Three-index inequalities that P, Q and G leave violated

Example 1: the cation CH₂ClO⁺ (SMILES O[CH+]Cl), in 3-21G

The cation CH₂ClO⁺ (SMILES O[CH+]Cl). Its nuclei are fixed at these points, in Å:
O −0.201 −1.544 0
C 0.485 −0.502 0
Cl −0.099 1.031 0
H4 −1.187 −1.492 0
H5 1.574 −0.668 0
We keep 18 electrons in 28 localized RHF/3-21G orbitals, and freeze 14 core electrons. Filled in Hartree–Fock: 1 = sp(O), 2 = σ(O–C), 3 = πz(O–C), 4 = σ(O–H4), 5 = σ(C–Cl), 6 = σ(C–H5), 7 = s(Cl), 8 = pz(Cl), 9 = p(Cl). Empty: 10 = σ*(O–C), 11 = πz*(O–C), 12 = σ*(O–H4), 13 = σ*(C–Cl), 14 = σ*(C–H5). Outer (empty, and beyond the valence shells): 15–18 = s, px, py, pz on O; 19–22 = s, px, py, pz on C; 23–26 = s, px, py, pz on Cl; 27 = s on H4; 28 = s on H5.

H is the Hamiltonian in these orbitals, defined by its integrals rounded to doubles, and E₀ is its lowest singlet energy, in this finite basis and not the continuum. Energies are in millihartree, measured from the Hartree–Fock energy, rounded to −570.20461 hartree. Hartree–Fock means the solution that our iterations reach, which need not be the lowest. Bounds are proved, rounding errors included, and other numbers are only computed. The bounds are rounded outwards, and the windows between them come from the printed numbers. A solve can stop short of its optimum, usually by under 0.1 millihartree, so two solves of the same program can differ slightly.

A lower bound L comes from a semidefinite program that writes H − L as a sum of squares, plus terms that vanish at this electron number and spin. The P, Q and G conditions supply the squares O†O in which O is a sum of terms a_p a_q (P), of terms a†_p a†_q (Q), or of terms a†_p a_q and a constant (G). The T2′ condition supplies (C + u)†(C + u) + (C + v)(C + v)†, whose three-body parts cancel. Here C is a sum of cubic terms a†_p a_q a_r, and u and v are sums of single annihilators. The T1 condition supplies C†C + CC† with C a sum of terms a_p a_q a_r. For a singlet, T1 and T2′ each split by the spin of C, into a doublet and a quartet part. The quartet part of T2′ has no u or v, so it is plain T2. The dual program minimizes the energy over one- and two-electron density matrices that give the vanishing terms a zero mean and no allowed square a negative one. No real state need have these relaxed density matrices. A square's mean is a quadratic form in its coefficients, so each condition says that this form's matrix has no negative eigenvalue. To write it, we normal-order the terms with respect to Hartree–Fock, and count distinct products of spin-orbital operators as orthonormal.

An upper bound comes from a trial state, for which we try two or more choices of orbitals and starting point, suggested by a rough solve with the whole T2′ doublet, and keep the most promising. Apart from the bound, we compute the state's second-order perturbation correction, from a random sample of its terms if there are too many to sum.

A selected-CI trial state of about 1 million determinants in localized orbitals gives E₀ ≤ −280.8, and second-order perturbation theory would lower its energy by 3.0. P, Q and G give E₀ ≥ −363.6, so the window between the bounds is 82.8 wide.

We show by hand that no state has the relaxed density matrices of P, Q and G. Any C that is cubic in creators and annihilators has {C†, C} = C†C + CC† ≥ 0, and this anticommutator is at most a two-electron operator. To find short C that violate it, we take the terms that weigh most in the lowest eigenvectors of the T1 and T2 matrices, up to 900 for each spin and symmetry, and run a beam search over sums of up to four of them. Here are a few, picked for both violation and variety, with their coefficients rounded to integers. Spin orbitals are written as an orbital's number and a spin, n is a†a, and means are in thousandths. Everything is real, so ⟨{B†, A}⟩ = ⟨{A†, B}⟩.

Inequality 1 is of type T2, on 4 = σ(O–H4), 11 = πz*(O–C) and 12 = σ*(O–H4).
Let C = a†11↓ a12↑ a4↑.
{C†, C} = n11↓ + n4↑ n12↑ − n4↑ n11↓ − n11↓ n12↑
operator | trial state | relaxed
n11↓ | 36.12 | 54.23
n4↑ n12↑ | 1.84 | 2.94
n4↑ n11↓ | 34.72 | 48.00
n11↓ n12↑ | 1.35 | 9.96
At the relaxed density matrices:
⟨{C†, C}⟩ = 54.23 + 2.94 − 48.00 − 9.96 = −0.79
That is negative, where the trial state gives 1.89. Imposing T2′ on this triple of orbitals, with every choice of spins and any u and v, raises the lower bound by 0.02.

Inequality 2 is of type T2, on 4 = σ(O–H4), 11 = πz*(O–C) and 12 = σ*(O–H4).
Let A = a†11↑ a12↑ a4↑ and B = a†11↓ a4↓ a12↑.
{A†, A} = n11↑ − n4↑ n11↑ + n4↑ n12↑ − n11↑ n12↑
{B†, B} = n11↓ + n4↓ n12↑ − n11↓ n12↑ − n4↓ n11↓
{A†, B} = −a†4↑ a†11↓ a4↓ a11↑
operator | trial state | relaxed
n11↑ | 36.12 | 54.23
n4↑ n11↑ | 34.99 | 49.23
n4↑ n12↑ | 1.84 | 2.94
n11↑ n12↑ | 0.67 | 8.43
a†4↑ a†11↓ a4↓ a11↑ | −0.27 | −1.23
n11↓ | 36.12 | 54.23
n4↓ n12↑ | 4.47 | 5.47
n11↓ n12↑ | 1.35 | 9.96
n4↓ n11↓ | 34.99 | 49.23
At the relaxed density matrices:
⟨{A†, A}⟩ = 54.23 − 49.23 + 2.94 − 8.43 = −0.49
⟨{B†, B}⟩ = 54.23 + 5.47 − 9.96 − 49.23 = 0.51
⟨{A†, B}⟩ = 1.23
Take C = A − B. Then ⟨{C†, C}⟩ = −0.49 + 0.51 − 2·1.23 = −2.44.
That is negative, where the trial state gives 6.01. Imposing T2′ on these triples of orbitals, with every choice of spins and any u and v, raises the lower bound by 0.02.

Inequality 3 is of type T1, on 6 = σ(C–H5), 11 = πz*(O–C) and 14 = σ*(C–H5).
Let A = a14↑ a6↑ a11↓ and B = a14↑ a11↑ a6↓.
{A†, A} = 1 − n6↑ − n14↑ − n11↓ + n6↑ n14↑ + n6↑ n11↓ + n11↓ n14↑
{B†, B} = 1 − n11↑ − n14↑ − n6↓ + n11↑ n14↑ + n6↓ n11↑ + n6↓ n14↑
{A†, B} = a†6↑ a†11↓ a6↓ a11↑
operator | trial state | relaxed
n6↑ | 986.09 | 979.61
n14↑ | 10.46 | 15.85
n11↓ | 36.12 | 54.23
n6↑ n14↑ | 1.68 | 1.09
n6↑ n11↓ | 34.09 | 42.21
n11↓ n14↑ | 1.21 | 6.31
a†6↑ a†11↓ a6↓ a11↑ | 0.15 | −1.09
n11↑ | 36.12 | 54.23
n6↓ | 986.09 | 979.61
n11↑ n14↑ | 0.48 | 5.23
n6↓ n11↑ | 34.09 | 42.21
n6↓ n14↑ | 3.16 | 2.56
At the relaxed density matrices:
⟨{A†, A}⟩ = 1000 − 979.61 − 15.85 − 54.23 + 1.09 + 42.21 + 6.31 = −0.08
⟨{B†, B}⟩ = 1000 − 54.23 − 15.85 − 979.61 + 5.23 + 42.21 + 2.56 = 0.31
⟨{A†, B}⟩ = −1.09
Take C = A + B. Then ⟨{C†, C}⟩ = −0.08 + 0.31 − 2·1.09 = −1.95.
That is negative, where the trial state gives 9.67. Imposing T1 on these triples of orbitals, with every choice of spins, raises the lower bound by less than 0.01.

Inequality 4 is of type T1, on 8 = pz(Cl), 11 = πz*(O–C), 22 = outer pz(C) and 26 = outer pz(Cl).
Let A = a26↑ a11↑ a8↑ and B = a22↑ a11↑ a8↑.
{A†, A} = 1 − n8↑ − n11↑ − n26↑ + n8↑ n11↑ + n8↑ n26↑ + n11↑ n26↑
{B†, B} = 1 − n8↑ − n11↑ − n22↑ + n8↑ n11↑ + n8↑ n22↑ + n11↑ n22↑
{A†, B} = −a†26↑ a22↑ + n8↑ a†26↑ a22↑ + n11↑ a†26↑ a22↑
operator | trial state | relaxed
n8↑ | 983.86 | 970.68
n11↑ | 36.12 | 54.23
n26↑ | 3.65 | 5.40
n8↑ n11↑ | 24.75 | 27.99
n8↑ n26↑ | 0.45 | 0.33
n11↑ n26↑ | 0.10 | 1.64
a†26↑ a22↑ | 0.70 | 1.01
n8↑ a†26↑ a22↑ | 0.09 | 0.03
n11↑ a†26↑ a22↑ | 0.01 | 0.08
n22↑ | 1.49 | 2.73
n8↑ n22↑ | 1.06 | 0.90
n11↑ n22↑ | 0.04 | 0.29
At the relaxed density matrices:
⟨{A†, A}⟩ = 1000 − 970.68 − 54.23 − 5.40 + 27.99 + 0.33 + 1.64 = −0.35
⟨{B†, B}⟩ = 1000 − 970.68 − 54.23 − 2.73 + 27.99 + 0.90 + 0.29 = 1.54
⟨{A†, B}⟩ = −1.01 + 0.03 + 0.08 = −0.90
Take C = 2A + B. Then ⟨{C†, C}⟩ = −4·0.35 + 1.54 − 4·0.90 = −3.46.
That is negative, where the trial state gives 8.66. Imposing T1 on these triples of orbitals, with every choice of spins, raises the lower bound by less than 0.01.

Inequality 5 is of type T1, on 2 = σ(O–C), 5 = σ(C–Cl), 6 = σ(C–H5), 11 = πz*(O–C) and 14 = σ*(C–H5).
Let A = a14↑ a11↑ a6↑, B = a14↑ a11↑ a5↑ and D = a14↑ a11↑ a2↑.
{A†, A} = 1 − n6↑ − n11↑ − n14↑ + n6↑ n11↑ + n6↑ n14↑ + n11↑ n14↑
{B†, B} = 1 − n5↑ − n11↑ − n14↑ + n5↑ n11↑ + n5↑ n14↑ + n11↑ n14↑
{D†, D} = 1 − n2↑ − n11↑ − n14↑ + n2↑ n11↑ + n2↑ n14↑ + n11↑ n14↑
{A†, B} = −a†6↑ a5↑ + n11↑ a†6↑ a5↑ + n14↑ a†6↑ a5↑
{A†, D} = −a†6↑ a2↑ + n11↑ a†6↑ a2↑ + n14↑ a†6↑ a2↑
{B†, D} = −a†5↑ a2↑ + n11↑ a†5↑ a2↑ + n14↑ a†5↑ a2↑
operator | trial state | relaxed
n6↑ | 986.09 | 979.61
n11↑ | 36.12 | 54.23
n14↑ | 10.46 | 15.85
n6↑ n11↑ | 33.94 | 43.30
n6↑ n14↑ | 1.68 | 1.09
n11↑ n14↑ | 0.48 | 5.23
a†6↑ a5↑ | 1.42 | 1.72
n11↑ a†6↑ a5↑ | −0.42 | −2.48
n14↑ a†6↑ a5↑ | 0.80 | 1.38
a†6↑ a2↑ | 1.54 | 1.33
n11↑ a†6↑ a2↑ | −0.03 | −1.34
n14↑ a†6↑ a2↑ | 0.34 | 0.77
n5↑ | 984.08 | 979.88
n5↑ n11↑ | 33.53 | 47.33
n5↑ n14↑ | 9.73 | 11.05
a†5↑ a2↑ | 1.81 | 1.51
n11↑ a†5↑ a2↑ | 0.29 | −0.79
n14↑ a†5↑ a2↑ | 0.00 | −1.15
n2↑ | 987.80 | 985.45
n2↑ n11↑ | 34.14 | 49.92
n2↑ n14↑ | 10.07 | 11.72
At the relaxed density matrices:
⟨{A†, A}⟩ = 1000 − 979.61 − 54.23 − 15.85 + 43.30 + 1.09 + 5.23 = −0.07
⟨{B†, B}⟩ = 1000 − 979.88 − 54.23 − 15.85 + 47.33 + 11.05 + 5.23 = 13.65
⟨{D†, D}⟩ = 1000 − 985.45 − 54.23 − 15.85 + 49.92 + 11.72 + 5.23 = 11.34
⟨{A†, B}⟩ = −1.72 − 2.48 + 1.38 = −2.82
⟨{A†, D}⟩ = −1.33 − 1.34 + 0.77 = −1.90
⟨{B†, D}⟩ = −1.51 − 0.79 − 1.15 = −3.45
Take C = 4A + B + D. Then ⟨{C†, C}⟩ = −16·0.07 + 13.65 + 11.34 − 8·2.82 − 8·1.90 − 2·3.45 = −20.79.
That is negative, where the trial state gives 57.07. Imposing T1 on these triples of orbitals, with every choice of spins, raises the lower bound by 0.02.

Inequality 6 is of type T2, on 5 = σ(C–Cl), 7 = s(Cl), 13 = σ*(C–Cl) and 23 = outer s(Cl).
Let A = a†7↓ a23↑ a7↑, B = a†7↓ a13↑ a7↑ and D = a†7↓ a23↑ a5↑.
{A†, A} = n7↓ + n7↑ n23↑ − n7↑ n7↓ − n7↓ n23↑
{B†, B} = n7↓ + n7↑ n13↑ − n7↑ n7↓ − n7↓ n13↑
{D†, D} = n7↓ + n5↑ n23↑ − n5↑ n7↓ − n7↓ n23↑
{A†, B} = n7↑ a†23↑ a13↑ − n7↓ a†23↑ a13↑
{A†, D} = n23↑ a†7↑ a5↑ − n7↓ a†7↑ a5↑
{B†, D} = a†7↑ a†13↑ a23↑ a5↑
operator | trial state | relaxed
n7↓ | 993.37 | 990.19
n7↑ n23↑ | 1.03 | 1.84
n7↑ n7↓ | 988.96 | 987.31
n7↓ n23↑ | 2.50 | 2.99
n7↑ a†23↑ a13↑ | −1.00 | −0.14
n7↓ a†23↑ a13↑ | −1.33 | −0.33
n23↑ a†7↑ a5↑ | 0.19 | 0.13
n7↓ a†7↑ a5↑ | 4.45 | 5.42
n7↑ n13↑ | 16.39 | 19.04
n7↓ n13↑ | 17.35 | 20.52
a†7↑ a†13↑ a23↑ a5↑ | −3.38 | −4.19
n5↑ n23↑ | 3.04 | 4.60
n5↑ n7↓ | 978.52 | 973.88
At the relaxed density matrices:
⟨{A†, A}⟩ = 990.19 + 1.84 − 987.31 − 2.99 = 1.73
⟨{B†, B}⟩ = 990.19 + 19.04 − 987.31 − 20.52 = 1.40
⟨{D†, D}⟩ = 990.19 + 4.60 − 973.88 − 2.99 = 17.92
⟨{A†, B}⟩ = −0.14 + 0.33 = 0.19
⟨{A†, D}⟩ = 0.13 − 5.42 = −5.29
⟨{B†, D}⟩ = −4.19
Take C = 2A + 2B + D. Then ⟨{C†, C}⟩ = 4·1.73 + 4·1.40 + 17.92 + 8·0.19 − 4·5.29 − 4·4.19 = −5.96.
That is negative, where the trial state gives 13.03. Imposing T2′ on these triples of orbitals, with every choice of spins and any u and v, raises the lower bound by 0.05.

Now we try longer operators. For each condition below we find the lowest eigenvector of its whole matrix at the relaxed density matrices of P, Q and G. We rank its cubic terms by their squared coefficient times their diagonal element's height above that eigenvalue. We take the highest, with every choice of spins on the same orbitals, and impose the condition on those alone, with any u and v for T2′. The eigenvalues are those of that smaller matrix, in thousandths. A negative eigenvalue is a violation, and any above −0.05 is shown as 0.

T2 quartet:
cubic terms | lowest eigenvalue | fifth | E₀ ≥ | gain
10 | −1.9 | 0 | −363.6 | 0.0
30 | −4.5 | 0 | −363.5 | 0.1
100 | −6.6 | −0.6 | −363.3 | 0.3
300 | −8.3 | −2.7 | −362.3 | 1.3
1000 | −9.3 | −4.9 | −359.0 | 4.6
10584 (all) | −9.5 | −7.8 | −334.9 | 28.7

T2′ doublet:
cubic terms | lowest eigenvalue | fifth | E₀ ≥ | gain
15 | −0.8 | 0 | −363.6 | 0.0
47 | −11.1 | 0 | −362.5 | 1.1
162 | −19.0 | −1.1 | −359.9 | 3.7
473 | −25.5 | −5.8 | −354.4 | 9.2
1458 | −30.1 | −12.0 | −339.8 | 23.8
4247 | −32.5 | −17.7 | −317.1 | 46.5
21952 (all) | −33.1 | −25.2 | −286.2 | 77.4

Example 2: formyl chloride, in 6-31G

The definitions and methods carry over from above, with every symbol now referring to this example.

Formyl chloride (CHClO, SMILES O=CCl). Its nuclei are fixed at these points, in Å:
O −0.333 −1.56 0
C 0.423 −0.654 0
Cl −0.082 1.008 0
H 1.517 −0.724 0
We keep 18 electrons in 26 localized RHF/6-31G orbitals, and freeze 14 core electrons. Filled in Hartree–Fock: 1 = sp(O), 2 = p(O), 3 = σ(O–C), 4 = πz(O–C), 5 = σ(C–Cl), 6 = σ(C–H), 7 = s(Cl), 8 = pz(Cl), 9 = p(Cl). Empty: 10 = σ*(O–C), 11 = πz*(O–C), 12 = σ*(C–Cl), 13 = σ*(C–H). Outer (empty, and beyond the valence shells): 14–17 = s, px, py, pz on O; 18–21 = s, px, py, pz on C; 22–25 = s, px, py, pz on Cl; 26 = s on H.

Energies are in millihartree, measured from the Hartree–Fock energy, rounded to −572.69132 hartree.

A selected-CI trial state of about 2 million determinants in localized orbitals gives E₀ ≤ −279.5, and second-order perturbation theory would lower its energy by 1.7. P, Q and G give E₀ ≥ −358.9, so the window between the bounds is 79.4 wide.

Inequality 1 is of type T1, on 8 = pz(Cl), 11 = πz*(O–C) and 25 = outer pz(Cl).
Let C = a25↑ a11↑ a8↑.
{C†, C} = 1 − n8↑ − n11↑ − n25↑ + n8↑ n11↑ + n8↑ n25↑ + n11↑ n25↑
operator | trial state | relaxed
n8↑ | 989.44 | 980.34
n11↑ | 40.95 | 56.72
n25↑ | 4.71 | 6.72
n8↑ n11↑ | 35.84 | 40.62
n8↑ n25↑ | 0.48 | 0.28
n11↑ n25↑ | 0.18 | 2.17
At the relaxed density matrices:
⟨{C†, C}⟩ = 1000 − 980.34 − 56.72 − 6.72 + 40.62 + 0.28 + 2.17 = −0.71
That is negative, where the trial state gives 1.40. Imposing T1 on this triple of orbitals, with every choice of spins, raises the lower bound by less than 0.01.

Inequality 2 is of type T2, on 1 = sp(O), 2 = p(O) and 3 = σ(O–C).
Let A = a†1↓ a2↑ a1↑ and B = a†3↓ a2↑ a1↑.
{A†, A} = n1↓ + n1↑ n2↑ − n1↑ n1↓ − n1↓ n2↑
{B†, B} = n3↓ + n1↑ n2↑ − n1↑ n3↓ − n2↑ n3↓
{A†, B} = a†3↓ a1↓ − n1↑ a†3↓ a1↓ − n2↑ a†3↓ a1↓
operator | trial state | relaxed
n1↓ | 990.79 | 986.80
n1↑ n2↑ | 973.97 | 957.26
n1↑ n1↓ | 985.02 | 982.58
n1↓ n2↑ | 974.77 | 958.36
a†3↓ a1↓ | 3.96 | 4.47
n1↑ a†3↓ a1↓ | 3.35 | 4.44
n2↑ a†3↓ a1↓ | 3.66 | 5.23
n3↓ | 989.15 | 986.93
n1↑ n3↓ | 980.65 | 977.63
n2↑ n3↓ | 973.23 | 959.20
At the relaxed density matrices:
⟨{A†, A}⟩ = 986.80 + 957.26 − 982.58 − 958.36 = 3.12
⟨{B†, B}⟩ = 986.93 + 957.26 − 977.63 − 959.20 = 7.36
⟨{A†, B}⟩ = 4.47 − 4.44 − 5.23 = −5.20
Take C = 3A + 2B. Then ⟨{C†, C}⟩ = 9·3.12 + 4·7.36 − 12·5.20 = −4.88.
That is negative, where the trial state gives 45.09. Imposing T2′ on these triples of orbitals, with every choice of spins and any u and v, raises the lower bound by less than 0.01.

Inequality 3 is of type T1, on 6 = σ(C–H), 8 = pz(Cl), 11 = πz*(O–C), 12 = σ*(C–Cl) and 13 = σ*(C–H).
Let A = a13↑ a11↑ a6↑ and B = a13↑ a12↑ a8↑.
{A†, A} = 1 − n6↑ − n11↑ − n13↑ + n6↑ n11↑ + n6↑ n13↑ + n11↑ n13↑
{B†, B} = 1 − n8↑ − n12↑ − n13↑ + n8↑ n12↑ + n8↑ n13↑ + n12↑ n13↑
{A†, B} = a†6↑ a†11↑ a12↑ a8↑
operator | trial state | relaxed
n6↑ | 985.66 | 978.54
n11↑ | 40.95 | 56.72
n13↑ | 12.47 | 19.06
n6↑ n11↑ | 38.84 | 44.75
n6↑ n13↑ | 3.24 | 2.50
n11↑ n13↑ | 0.78 | 6.38
a†6↑ a†11↑ a12↑ a8↑ | −0.67 | −2.93
n8↑ | 989.44 | 980.34
n12↑ | 25.31 | 33.36
n8↑ n12↑ | 23.44 | 27.90
n8↑ n13↑ | 12.28 | 15.76
n12↑ n13↑ | 0.53 | 7.01
At the relaxed density matrices:
⟨{A†, A}⟩ = 1000 − 978.54 − 56.72 − 19.06 + 44.75 + 2.50 + 6.38 = −0.69
⟨{B†, B}⟩ = 1000 − 980.34 − 33.36 − 19.06 + 27.90 + 15.76 + 7.01 = 17.91
⟨{A†, B}⟩ = −2.93
Take C = 4A + B. Then ⟨{C†, C}⟩ = −16·0.69 + 17.91 − 8·2.93 = −16.57.
That is negative, where the trial state gives 64.15. Imposing T1 on these triples of orbitals, with every choice of spins, raises the lower bound by 0.01.

Inequality 4 is of type T1, on 4 = πz(O–C), 6 = σ(C–H), 11 = πz*(O–C) and 13 = σ*(C–H).
Let A = a13↑ a6↑ a11↓ and B = a13↑ a4↑ a13↓.
{A†, A} = 1 − n6↑ − n13↑ − n11↓ + n6↑ n13↑ + n6↑ n11↓ + n11↓ n13↑
{B†, B} = 1 − n4↑ − n13↑ − n13↓ + n4↑ n13↑ + n4↑ n13↓ + n13↑ n13↓
{A†, B} = a†6↑ a†11↓ a13↓ a4↑
operator | trial state | relaxed
n6↑ | 985.66 | 978.54
n13↑ | 12.47 | 19.06
n11↓ | 40.95 | 56.72
n6↑ n13↑ | 3.24 | 2.50
n6↑ n11↓ | 39.15 | 44.58
n11↓ n13↑ | 1.73 | 8.19
a†6↑ a†11↓ a13↓ a4↑ | 4.21 | 7.83
n4↑ | 960.39 | 953.69
n13↓ | 12.47 | 19.06
n4↑ n13↑ | 11.13 | 14.40
n4↑ n13↓ | 10.91 | 13.57
n13↑ n13↓ | 7.28 | 13.88
At the relaxed density matrices:
⟨{A†, A}⟩ = 1000 − 978.54 − 19.06 − 56.72 + 2.50 + 44.58 + 8.19 = 0.95
⟨{B†, B}⟩ = 1000 − 953.69 − 19.06 − 19.06 + 14.40 + 13.57 + 13.88 = 50.04
⟨{A†, B}⟩ = 7.83
Take C = 6A − B. Then ⟨{C†, C}⟩ = 36·0.95 + 50.04 − 12·7.83 = −9.72.
That is negative, where the trial state gives 174.91. Imposing T1 on these triples of orbitals, with every choice of spins, raises the lower bound by less than 0.01.

Inequality 5 is of type T2, on 4 = πz(O–C), 6 = σ(C–H), 11 = πz*(O–C) and 13 = σ*(C–H).
Let A = a†4↑ a13↑ a6↑, B = a†11↓ a13↓ a13↑ and D = a†6↓ a4↓ a13↑.
{A†, A} = n4↑ − n4↑ n6↑ − n4↑ n13↑ + n6↑ n13↑
{B†, B} = n11↓ − n11↓ n13↑ + n13↑ n13↓ − n11↓ n13↓
{D†, D} = n6↓ + n4↓ n13↑ − n6↓ n13↑ − n4↓ n6↓
{A†, B} = −a†6↑ a†11↓ a13↓ a4↑
{A†, D} = −a†6↑ a†6↓ a4↓ a4↑
{B†, D} = a†6↓ a†13↓ a11↓ a4↓
operator | trial state | relaxed
n4↑ | 960.39 | 953.69
n4↑ n6↑ | 947.12 | 940.71
n4↑ n13↑ | 11.13 | 14.40
n6↑ n13↑ | 3.24 | 2.50
a†6↑ a†11↓ a13↓ a4↑ | 4.21 | 7.83
a†6↑ a†6↓ a4↓ a4↑ | 3.18 | 6.40
n11↓ | 40.95 | 56.72
n11↓ n13↑ | 1.73 | 8.19
n13↑ n13↓ | 7.28 | 13.88
n11↓ n13↓ | 0.78 | 6.38
a†6↓ a†13↓ a11↓ a4↓ | 0.55 | 1.49
n6↓ | 985.66 | 978.54
n4↓ n13↑ | 10.91 | 13.57
n6↓ n13↑ | 4.85 | 3.96
n4↓ n6↓ | 947.12 | 940.71
At the relaxed density matrices:
⟨{A†, A}⟩ = 953.69 − 940.71 − 14.40 + 2.50 = 1.08
⟨{B†, B}⟩ = 56.72 − 8.19 + 13.88 − 6.38 = 56.03
⟨{D†, D}⟩ = 978.54 + 13.57 − 3.96 − 940.71 = 47.44
⟨{A†, B}⟩ = −7.83
⟨{A†, D}⟩ = −6.40
⟨{B†, D}⟩ = 1.49
Take C = 8A + B + D. Then ⟨{C†, C}⟩ = 64·1.08 + 56.03 + 47.44 − 16·7.83 − 16·6.40 + 2·1.49 = −52.11.
That is negative, where the trial state gives 317.50. Imposing T2′ on these triples of orbitals, with every choice of spins and any u and v, raises the lower bound by 0.02.

Inequality 6 is of type T2, on 2 = p(O), 4 = πz(O–C), 6 = σ(C–H), 10 = σ*(O–C), 11 = πz*(O–C) and 13 = σ*(C–H).
Let A = a†4↓ a13↑ a6↑, B = a†6↓ a13↑ a4↑, D = a†11↓ a13↑ a10↑ and F = a†11↓ a6↑ a2↑.
{A†, A} = n4↓ + n6↑ n13↑ − n4↓ n6↑ − n4↓ n13↑
{B†, B} = n6↓ + n4↑ n13↑ − n4↑ n6↓ − n6↓ n13↑
{D†, D} = n11↓ + n10↑ n13↑ − n10↑ n11↓ − n11↓ n13↑
{F†, F} = n11↓ + n2↑ n6↑ − n2↑ n11↓ − n6↑ n11↓
{A†, B} = −a†6↑ a†6↓ a4↓ a4↑
{A†, D} = −a†6↑ a†11↓ a4↓ a10↑
{A†, F} = a†13↑ a†11↓ a4↓ a2↑
{B†, D} = −a†4↑ a†11↓ a6↓ a10↑
{B†, F} = 0
{D†, F} = a†10↑ a†13↑ a6↑ a2↑
operator | trial state | relaxed
n4↓ | 960.39 | 953.69
n6↑ n13↑ | 3.24 | 2.50
n4↓ n6↑ | 948.01 | 941.73
n4↓ n13↑ | 10.91 | 13.57
a†6↑ a†6↓ a4↓ a4↑ | 3.18 | 6.40
a†6↑ a†11↓ a4↓ a10↑ | −2.93 | −5.59
a†13↑ a†11↓ a4↓ a2↑ | 17.59 | 32.61
n6↓ | 985.66 | 978.54
n4↑ n13↑ | 11.13 | 14.40
n4↑ n6↓ | 948.01 | 941.73
n6↓ n13↑ | 4.85 | 3.96
a†4↑ a†11↓ a6↓ a10↑ | 0.32 | 1.64
n11↓ | 40.95 | 56.72
n10↑ n13↑ | 0.30 | 4.98
n10↑ n11↓ | 3.40 | 8.28
n11↓ n13↑ | 1.73 | 8.19
a†10↑ a†13↑ a6↑ a2↑ | 1.37 | 3.09
n2↑ n6↑ | 968.42 | 954.22
n2↑ n11↓ | 37.11 | 45.81
n6↑ n11↓ | 39.15 | 44.58
At the relaxed density matrices:
⟨{A†, A}⟩ = 953.69 + 2.50 − 941.73 − 13.57 = 0.89
⟨{B†, B}⟩ = 978.54 + 14.40 − 941.73 − 3.96 = 47.25
⟨{D†, D}⟩ = 56.72 + 4.98 − 8.28 − 8.19 = 45.23
⟨{F†, F}⟩ = 56.72 + 954.22 − 45.81 − 44.58 = 920.55
⟨{A†, B}⟩ = −6.40
⟨{A†, D}⟩ = 5.59
⟨{A†, F}⟩ = 32.61
⟨{B†, D}⟩ = −1.64
⟨{D†, F}⟩ = 3.09
Take C = 20A + 3B − 2D − F. Then ⟨{C†, C}⟩ = 400·0.89 + 9·47.25 + 4·45.23 + 920.55 − 120·6.40 − 80·5.59 − 40·32.61 + 12·1.64 + 4·3.09 = −604.84.
That is negative, where the trial state gives 2046.68. Imposing T2′ on these triples of orbitals, with every choice of spins and any u and v, raises the lower bound by 0.03.

Now we try longer operators.

T2 quartet:
cubic terms | lowest eigenvalue | fifth | E₀ ≥ | gain
10 | −2.8 | 0 | −358.7 | 0.2
30 | −5.1 | 0 | −358.3 | 0.6
100 | −7.8 | −1.2 | −357.6 | 1.3
300 | −9.3 | −3.7 | −356.0 | 2.9
1000 | −10.1 | −5.7 | −352.2 | 6.7
8450 (all) | −10.3 | −8.5 | −330.9 | 28.0

T2′ doublet:
cubic terms | lowest eigenvalue | fifth | E₀ ≥ | gain
15 | −1.6 | 0 | −358.9 | 0.0
47 | −11.0 | 0 | −357.7 | 1.2
164 | −19.8 | −0.2 | −354.8 | 4.1
478 | −26.3 | −6.3 | −348.8 | 10.1
1443 | −31.2 | −13.1 | −332.8 | 26.1
4117 | −33.6 | −19.0 | −310.8 | 48.1
17576 (all) | −34.1 | −27.7 | −283.6 | 75.3

Example 3: cyclopropanol with its C3–C4 bond stretched to 1.70 Å, in the valence orbitals of 6-31G

The definitions and methods carry over from above, with every symbol now referring to this example.

Cyclopropanol (C₃H₆O, SMILES OC1CC1, with its heavy atoms numbered from the left), with its C3–C4 bond stretched from 1.50 to 1.70 Å. Its nuclei are fixed at these points, in Å:
O −0.211 −0.113 −1.445
C2 0.451 −0.024 −0.222
C3 −0.112 0.87 0.852
C4 −0.12 −0.828 0.904
H5 −0.09 0.708 −1.933
H6 1.539 −0.027 −0.328
H7 0.554 1.357 1.538
H8 −1.082 1.305 0.701
H9 0.541 −1.283 1.616
H10 −1.089 −1.266 0.763
We keep 24 electrons in 22 localized RHF/6-31G valence orbitals, freeze 8 core electrons and leave out everything beyond the span of the intrinsic atomic orbitals (built on a minimal ANO-RCC basis). Filled in Hartree–Fock: 1 = sp(O), 2 = p(O), 3 = σ(O–C2), 4 = σ(O–H5), 5 = σ(C2–C3), 6 = σ(C2–C4), 7 = σ(C2–H6), 8 = σ(C3–C4), 9 = σ(C3–H7), 10 = σ(C3–H8), 11 = σ(C4–H9), 12 = σ(C4–H10). Empty: 13 = σ*(O–C2), 14 = σ*(O–H5), 15 = σ*(C2–C3), 16 = σ*(C2–C4), 17 = σ*(C2–H6), 18 = σ*(C3–C4), 19 = σ*(C3–H7), 20 = σ*(C3–H8), 21 = σ*(C4–H9), 22 = σ*(C4–H10).

Energies are in millihartree, measured from the Hartree–Fock energy, rounded to −191.81060 hartree.

A selected-CI trial state of about 1 million determinants in localized orbitals gives E₀ ≤ −244.4, and second-order perturbation theory would lower its energy by 0.71. P, Q and G give E₀ ≥ −332.9, so the window between the bounds is 88.5 wide.

Inequality 1 is of type T1, on 11 = σ(C4–H9), 12 = σ(C4–H10), 21 = σ*(C4–H9) and 22 = σ*(C4–H10).
Let A = a22↑ a21↑ a11↑ and B = a22↑ a21↑ a12↑.
{A†, A} = 1 − n11↑ − n21↑ − n22↑ + n11↑ n21↑ + n11↑ n22↑ + n21↑ n22↑
{B†, B} = 1 − n12↑ − n21↑ − n22↑ + n12↑ n21↑ + n12↑ n22↑ + n21↑ n22↑
{A†, B} = −a†11↑ a12↑ + n21↑ a†11↑ a12↑ + n22↑ a†11↑ a12↑
operator | trial state | relaxed
n11↑ | 989.18 | 984.69
n21↑ | 10.49 | 15.55
n22↑ | 10.44 | 15.54
n11↑ n21↑ | 1.32 | 0.89
n11↑ n22↑ | 9.88 | 8.72
n21↑ n22↑ | 0.17 | 6.54
a†11↑ a12↑ | 0.72 | 0.02
n21↑ a†11↑ a12↑ | 0.58 | 0.69
n22↑ a†11↑ a12↑ | 0.56 | 0.73
n12↑ | 989.14 | 984.64
n12↑ n21↑ | 9.91 | 8.75
n12↑ n22↑ | 1.28 | 0.84
At the relaxed density matrices:
⟨{A†, A}⟩ = 1000 − 984.69 − 15.55 − 15.54 + 0.89 + 8.72 + 6.54 = 0.37
⟨{B†, B}⟩ = 1000 − 984.64 − 15.55 − 15.54 + 8.75 + 0.84 + 6.54 = 0.40
⟨{A†, B}⟩ = −0.02 + 0.69 + 0.73 = 1.40
Take C = A − B. Then ⟨{C†, C}⟩ = 0.37 + 0.40 − 2·1.40 = −2.03.
That is negative, where the trial state gives 1.71. Imposing T1 on these triples of orbitals, with every choice of spins, raises the lower bound by 0.06.

Inequality 2 is of type T2, on 8 = σ(C3–C4), 12 = σ(C4–H10), 18 = σ*(C3–C4) and 22 = σ*(C4–H10).
Let A = a†12↓ a22↑ a12↑ and B = a†8↓ a18↑ a12↑.
{A†, A} = n12↓ + n12↑ n22↑ − n12↑ n12↓ − n12↓ n22↑
{B†, B} = n8↓ + n12↑ n18↑ − n8↓ n12↑ − n8↓ n18↑
{A†, B} = −a†22↑ a†8↓ a12↓ a18↑
operator | trial state | relaxed
n12↓ | 989.14 | 984.64
n12↑ n22↑ | 1.28 | 0.84
n12↑ n12↓ | 986.28 | 983.79
n12↓ n22↑ | 2.17 | 1.44
a†22↑ a†8↓ a12↓ a18↑ | 3.56 | 5.39
n8↓ | 974.80 | 967.42
n12↑ n18↑ | 24.97 | 25.70
n8↓ n12↑ | 965.05 | 959.49
n8↓ n18↑ | 7.87 | 9.75
At the relaxed density matrices:
⟨{A†, A}⟩ = 984.64 + 0.84 − 983.79 − 1.44 = 0.25
⟨{B†, B}⟩ = 967.42 + 25.70 − 959.49 − 9.75 = 23.88
⟨{A†, B}⟩ = −5.39
Take C = 4A + B. Then ⟨{C†, C}⟩ = 16·0.25 + 23.88 − 8·5.39 = −15.24.
That is negative, where the trial state gives 29.89. Imposing T2′ on these triples of orbitals, with every choice of spins and any u and v, raises the lower bound by 0.09.

Inequality 3 is of type T1, on 3 = σ(O–C2), 7 = σ(C2–H6), 13 = σ*(O–C2) and 17 = σ*(C2–H6).
Let A = a17↑ a7↑ a13↓ and B = a17↑ a3↑ a17↓.
{A†, A} = 1 − n7↑ − n17↑ − n13↓ + n7↑ n17↑ + n7↑ n13↓ + n13↓ n17↑
{B†, B} = 1 − n3↑ − n17↑ − n17↓ + n3↑ n17↑ + n3↑ n17↓ + n17↑ n17↓
{A†, B} = a†7↑ a†13↓ a17↓ a3↑
operator | trial state | relaxed
n7↑ | 988.47 | 983.90
n17↑ | 11.66 | 16.53
n13↓ | 14.19 | 19.92
n7↑ n17↑ | 1.83 | 1.10
n7↑ n13↓ | 13.45 | 12.27
n13↓ n17↑ | 0.86 | 7.04
a†7↑ a†13↓ a17↓ a3↑ | 1.84 | 2.94
n3↑ | 987.80 | 983.67
n17↓ | 11.66 | 16.53
n3↑ n17↑ | 11.11 | 11.21
n3↑ n17↓ | 11.00 | 10.93
n17↑ n17↓ | 8.65 | 14.52
At the relaxed density matrices:
⟨{A†, A}⟩ = 1000 − 983.90 − 16.53 − 19.92 + 1.10 + 12.27 + 7.04 = 0.06
⟨{B†, B}⟩ = 1000 − 983.67 − 16.53 − 16.53 + 11.21 + 10.93 + 14.52 = 19.93
⟨{A†, B}⟩ = 2.94
Take C = 6A − B. Then ⟨{C†, C}⟩ = 36·0.06 + 19.93 − 12·2.94 = −13.19.
That is negative, where the trial state gives 63.08. Imposing T1 on these triples of orbitals, with every choice of spins, raises the lower bound by less than 0.01.

Inequality 4 is of type T2, on 5 = σ(C2–C3), 6 = σ(C2–C4), 8 = σ(C3–C4), 15 = σ*(C2–C3), 16 = σ*(C2–C4) and 18 = σ*(C3–C4).
Let A = a†5↓ a15↑ a5↑, B = a†6↓ a16↑ a5↑ and D = a†8↓ a18↑ a5↑.
{A†, A} = n5↓ + n5↑ n15↑ − n5↑ n5↓ − n5↓ n15↑
{B†, B} = n6↓ + n5↑ n16↑ − n5↑ n6↓ − n6↓ n16↑
{D†, D} = n8↓ + n5↑ n18↑ − n5↑ n8↓ − n8↓ n18↑
{A†, B} = −a†15↑ a†6↓ a5↓ a16↑
{A†, D} = −a†15↑ a†8↓ a5↓ a18↑
{B†, D} = −a†16↑ a†8↓ a6↓ a18↑
operator | trial state | relaxed
n5↓ | 985.3 | 979.1
n5↑ n15↑ | 3.9 | 2.2
n5↑ n5↓ | 978.6 | 972.8
n5↓ n15↑ | 7.4 | 7.3
a†15↑ a†6↓ a5↓ a16↑ | −2.2 | −4.4
a†15↑ a†8↓ a5↓ a18↑ | 3.3 | 5.9
n6↓ | 985.1 | 978.8
n5↑ n16↑ | 14.4 | 14.1
n5↑ n6↓ | 971.8 | 966.4
n6↓ n16↑ | 6.8 | 7.2
a†16↑ a†8↓ a6↓ a18↑ | −3.4 | −6.1
n8↓ | 974.8 | 967.4
n5↑ n18↑ | 24.5 | 25.0
n5↑ n8↓ | 962.1 | 955.7
n8↓ n18↑ | 7.9 | 9.8
At the relaxed density matrices:
⟨{A†, A}⟩ = 979.1 + 2.2 − 972.8 − 7.3 = 1.2
⟨{B†, B}⟩ = 978.8 + 14.1 − 966.4 − 7.2 = 19.3
⟨{D†, D}⟩ = 967.4 + 25.0 − 955.7 − 9.8 = 26.9
⟨{A†, B}⟩ = 4.4
⟨{A†, D}⟩ = −5.9
⟨{B†, D}⟩ = 6.1
Take C = 3A − B + D. Then ⟨{C†, C}⟩ = 9·1.2 + 19.3 + 26.9 − 6·4.4 − 6·5.9 − 2·6.1 = −17.0.
That is negative, where the trial state gives 39.2. Imposing T2′ on these triples of orbitals, with every choice of spins and any u and v, raises the lower bound by 0.09.

Inequality 5 is of type T2, on 6 = σ(C2–C4), 8 = σ(C3–C4), 11 = σ(C4–H9), 12 = σ(C4–H10), 16 = σ*(C2–C4) and 21 = σ*(C4–H9).
Let A = a†11↓ a6↓ a11↑, B = a†21↓ a16↓ a11↑ and D = a†11↓ a12↓ a8↑.
{A†, A} = n11↓ + n6↓ n11↑ − n11↑ n11↓ − n6↓ n11↓
{B†, B} = n21↓ + n11↑ n16↓ − n11↑ n21↓ − n16↓ n21↓
{D†, D} = n11↓ − n8↑ n11↓ + n8↑ n12↓ − n11↓ n12↓
{A†, B} = a†6↓ a†21↓ a16↓ a11↓
{A†, D} = a†11↑ a†6↓ a12↓ a8↑
{B†, D} = 0
operator | trial state | relaxed
n11↓ | 989.18 | 984.69
n6↓ n11↑ | 975.10 | 971.18
n11↑ n11↓ | 986.37 | 983.88
n6↓ n11↓ | 974.58 | 970.66
a†6↓ a†21↓ a16↓ a11↓ | 3.93 | 5.31
a†11↑ a†6↓ a12↓ a8↑ | −0.30 | −2.20
n21↓ | 10.49 | 15.55
n11↑ n16↓ | 14.65 | 13.58
n11↑ n21↓ | 2.19 | 1.45
n16↓ n21↓ | 0.24 | 7.22
n8↑ n11↓ | 965.09 | 959.61
n8↑ n12↓ | 965.05 | 959.49
n11↓ n12↓ | 978.53 | 976.18
At the relaxed density matrices:
⟨{A†, A}⟩ = 984.69 + 971.18 − 983.88 − 970.66 = 1.33
⟨{B†, B}⟩ = 15.55 + 13.58 − 1.45 − 7.22 = 20.46
⟨{D†, D}⟩ = 984.69 − 959.61 + 959.49 − 976.18 = 8.39
⟨{A†, B}⟩ = 5.31
⟨{A†, D}⟩ = −2.20
Take C = 4A − B + D. Then ⟨{C†, C}⟩ = 16·1.33 + 20.46 + 8.39 − 8·5.31 − 8·2.20 = −9.95.
That is negative, where the trial state gives 52.76. Imposing T2′ on these triples of orbitals, with every choice of spins and any u and v, raises the lower bound by 0.06.

Inequality 6 is of type T1, on 8 = σ(C3–C4), 10 = σ(C3–H8), 15 = σ*(C2–C3), 18 = σ*(C3–C4), 19 = σ*(C3–H7) and 20 = σ*(C3–H8).
Let A = a20↑ a10↑ a8↓, B = a20↑ a8↑ a10↓, D = a18↑ a10↑ a10↓ and F = a20↑ a15↑ a19↓.
{A†, A} = 1 − n10↑ − n20↑ − n8↓ + n10↑ n20↑ + n8↓ n10↑ + n8↓ n20↑
{B†, B} = 1 − n8↑ − n20↑ − n10↓ + n8↑ n20↑ + n8↑ n10↓ + n10↓ n20↑
{D†, D} = 1 − n10↑ − n18↑ − n10↓ + n10↑ n18↑ + n10↑ n10↓ + n10↓ n18↑
{F†, F} = 1 − n15↑ − n20↑ − n19↓ + n15↑ n20↑ + n15↑ n19↓ + n19↓ n20↑
{A†, B} = a†10↑ a†8↓ a10↓ a8↑
{A†, D} = a†20↑ a†8↓ a10↓ a18↑
{A†, F} = a†10↑ a†8↓ a19↓ a15↑
{B†, D} = a†8↑ a†20↑ a18↑ a10↑
{B†, F} = a†8↑ a†10↓ a19↓ a15↑
{D†, F} = 0
operator | trial state | relaxed
n10↑ | 989.16 | 984.70
n20↑ | 10.47 | 15.52
n8↓ | 974.80 | 967.42
n10↑ n20↑ | 1.30 | 0.86
n8↓ n10↑ | 965.07 | 959.44
n8↓ n20↑ | 9.61 | 8.18
a†10↑ a†8↓ a10↓ a8↑ | 0.72 | 0.52
a†20↑ a†8↓ a10↓ a18↑ | −3.57 | −5.41
a†10↑ a†8↓ a19↓ a15↑ | −3.99 | −24.78
n8↑ | 974.80 | 967.42
n10↓ | 989.16 | 984.70
n8↑ n20↑ | 9.75 | 8.42
n8↑ n10↓ | 965.07 | 959.44
n10↓ n20↑ | 2.20 | 1.45
a†8↑ a†20↑ a18↑ a10↑ | −5.48 | −7.17
a†8↑ a†10↓ a19↓ a15↑ | −3.68 | −22.69
n18↑ | 25.96 | 33.77
n10↑ n18↑ | 24.98 | 25.75
n10↑ n10↓ | 986.30 | 983.82
n10↓ n18↑ | 24.96 | 25.23
n15↑ | 15.89 | 21.65
n19↓ | 10.53 | 15.57
n15↑ n20↑ | 0.26 | 7.27
n15↑ n19↓ | 0.77 | 8.02
n19↓ n20↑ | 0.60 | 6.83
At the relaxed density matrices:
⟨{A†, A}⟩ = 1000 − 984.70 − 15.52 − 967.42 + 0.86 + 959.44 + 8.18 = 0.84
⟨{B†, B}⟩ = 1000 − 967.42 − 15.52 − 984.70 + 8.42 + 959.44 + 1.45 = 1.67
⟨{D†, D}⟩ = 1000 − 984.70 − 33.77 − 984.70 + 25.75 + 983.82 + 25.23 = 31.63
⟨{F†, F}⟩ = 1000 − 21.65 − 15.52 − 15.57 + 7.27 + 8.02 + 6.83 = 969.38
⟨{A†, B}⟩ = 0.52
⟨{A†, D}⟩ = −5.41
⟨{A†, F}⟩ = −24.78
⟨{B†, D}⟩ = −7.17
⟨{B†, F}⟩ = −22.69
Take C = 15A + 13B + 5D + F. Then ⟨{C†, C}⟩ = 225·0.84 + 169·1.67 + 25·31.63 + 969.38 + 390·0.52 − 150·5.41 − 30·24.78 − 130·7.17 − 26·22.69 = −642.78.
That is negative, where the trial state gives 1367.72. Imposing T1 on these triples of orbitals, with every choice of spins, raises the lower bound by 0.08.

Now we try longer operators.

T1 doublet:
cubic terms | lowest eigenvalue | fifth | E₀ ≥ | gain
15 | −3.1 | 0 | −332.8 | 0.1
46 | −4.5 | −0.7 | −332.6 | 0.3
141 | −8.4 | −4.7 | −329.9 | 3.0
440 | −11.0 | −8.6 | −319.3 | 13.6
1410 | −12.8 | −11.0 | −304.2 | 28.7
3542 (all) | −13.2 | −12.6 | −288.5 | 44.4

T2′ doublet:
cubic terms | lowest eigenvalue | fifth | E₀ ≥ | gain
19 | −4.2 | 0 | −332.6 | 0.3
49 | −15.2 | −0.5 | −331.8 | 1.1
162 | −25.6 | −4.2 | −329.0 | 3.9
461 | −33.7 | −8.8 | −318.8 | 14.1
1529 | −39.7 | −17.9 | −296.2 | 36.7
4405 | −43.1 | −27.1 | −271.1 | 61.8
10648 (all) | −44.1 | −40.6 | −247.3 | 85.6